Zero-point isotope shift between ¹²⁰Sn²⁸Si and ¹²⁰Sn²⁹Si

The ³Σ⁻ state of ¹²⁰Sn²⁸Si, not rotating and with electron spin ignored, is modelled in cm⁻¹ on the whole line by

H = −1.07014 d²/dx² + V, V = 28450y² − 100y³ + 1100y⁴ − 600y⁵, y = 1 − e⁻ˣ < 1.

Here x = 1.2(r − 2.516) for a bond length r in Å, and the reduced mass 22.684 u gives the kinetic coefficient K = 1.07014. V was fitted to CCSD(T)/def2-TZVPP energies from 2.29 to 2.90 Å (rms error 0.6 cm⁻¹ about its unrounded minimum) and made to keep a single well outside that range; the rounded numbers define H.

For ¹²⁰Sn²⁹Si (reduced mass 23.3368 u) V is the same and K = 1.0402. With E(K) the lowest eigenvalue, bound Δ = E(1.07014) − E(1.0402), and the rms spread of r in ¹²⁰Sn²⁸Si. All claims are about this model, not about experiment.

Bounds, including derived ones and any figure marked "at least", are rounded outwards (lower ones down, upper ones up). Percentages of Δ come from the printed bounds, and ⟨V⟩ is the printed upper bound less the kinetic energy.

Sturm's theorem gives V ≥ 28454(y − 6×10⁻⁶)² − 0.02, a Morse curve, so at each K used below

E(K) ≥ 0.999994√(28454K) − K/4 − 0.02.

This is 174.2100 for ¹²⁰Sn²⁸Si and 171.7591 for ¹²⁰Sn²⁹Si. The state exp(−px − be⁻ˣ) has kinetic energy Kp/2. For ¹²⁰Sn²⁸Si, p = 162.5 and b = 163 give 86.948875 and ⟨V⟩ ≈ 87.300072, so E ≤ 174.248947, with energy variance 0.03860. For ¹²⁰Sn²⁹Si, p = 164.9 and b = 165.4 give 85.764490 and ⟨V⟩ ≈ 86.032893, so E ≤ 171.797383, with energy variance 0.01326. From V ≥ 28400y², the next levels are at least 520.5 and 513.2. Temple's inequality subtracts 0.03860/346.25 and 0.01326/341.40, leaving the lower bounds 174.248835 and 171.797343.

Subtracting gives 2.412 ≤ Δ ≤ 2.490 with the Morse bound. But H is linear in K, so E(K) is concave, and the slope Δ/0.02994 lies between those of chords reaching a distance h further out on either side, to fictitious masses. Errors in E are then multiplied by 0.02994/h, while curvature costs more as h grows. With h = 0.04, the Morse formula gives E(1.11014) ≥ 177.4313 and E(1.0002) ≥ 168.4289, so

(177.4313 − 174.248947)/0.04 ≤ Δ/0.02994 ≤ (171.797383 − 168.4289)/0.04, or 2.38 ≤ Δ ≤ 2.53.

The table repeats this with three grades of bound on E, each also calculated at the fictitious masses. The last multiplies the trial state by a sextic in y (5 ms per mass), which gives [174.2488943, 174.2488944] and [171.7973633, 171.7973634] for the two real ones.

Δ from | Morse | Temple | Temple, 7 functions
subtraction | [2.412, 2.490] | [2.45145, 2.45161] | [2.4515309, 2.4515311]
h = 0.5 | [2.19, 2.88] | [2.20, 2.88] | [2.20, 2.88]
h = 0.2 | [2.32, 2.61] | [2.32, 2.61] | [2.32, 2.61]
h = 0.04 | [2.38, 2.53] | [2.411, 2.494] | [2.411, 2.494]
h = 0.01 | [2.31, 2.59] | [2.428, 2.476] | [2.428, 2.476]
h = 0.002 | [1.8, 3.1] | [2.432, 2.471] | [2.433, 2.471]

With the Morse bound, subtraction (3.2% of Δ) beats the best chords (6.1%, at h = 0.04). With Temple's, subtraction (0.0065% of Δ) beats the best chords (1.6%, at h = 0.002). With 7 functions, subtraction (8.2×10⁻⁶% of Δ) beats the best chords (1.6%, at h = 0.002). The table's best ends give 2.4515309 ≤ Δ ≤ 2.4515311 cm⁻¹. The harmonic rule √28450·(√1.07014 − √1.0402) = 2.458174 is too high by at least 0.0066; less the Morse term 0.02994/4 it is 2.450689, too low by at least 0.00084.

The slope dE/dK is ⟨−d²/dx²⟩. Chords to K = 1.07014 ± 0.001, with 11 functions, put it between 81.284 and 81.323, so Heisenberg's inequality gives Var x ≥ 1/(4·81.323). In the other direction, the sum rule Σₙ(Eₙ − E₀)|x₀ₙ|² = 1.07014 gives Var x ≤ 1.07014/(E₁ − E₀). From V ≥ 28500y² − 2, E₂ ≥ 864, and Lehmann's method with 10 functions proves E₁ − E₀ ≥ 346.943. Dividing by the scale 1.2 Å⁻¹, the rms spread of r in ¹²⁰Sn²⁸Si lies in [4.6204, 4.6282] pm. A grid solution has 4.6246 pm, with 0.31% of the sum rule beyond n = 1 (both uncertified). The harmonic value 4.61470 pm is too low by at least 0.0057 pm.

Gaps and ratios use the printed bounds unless stated. Intermediate decimals and uncertified values are each rounded from full precision.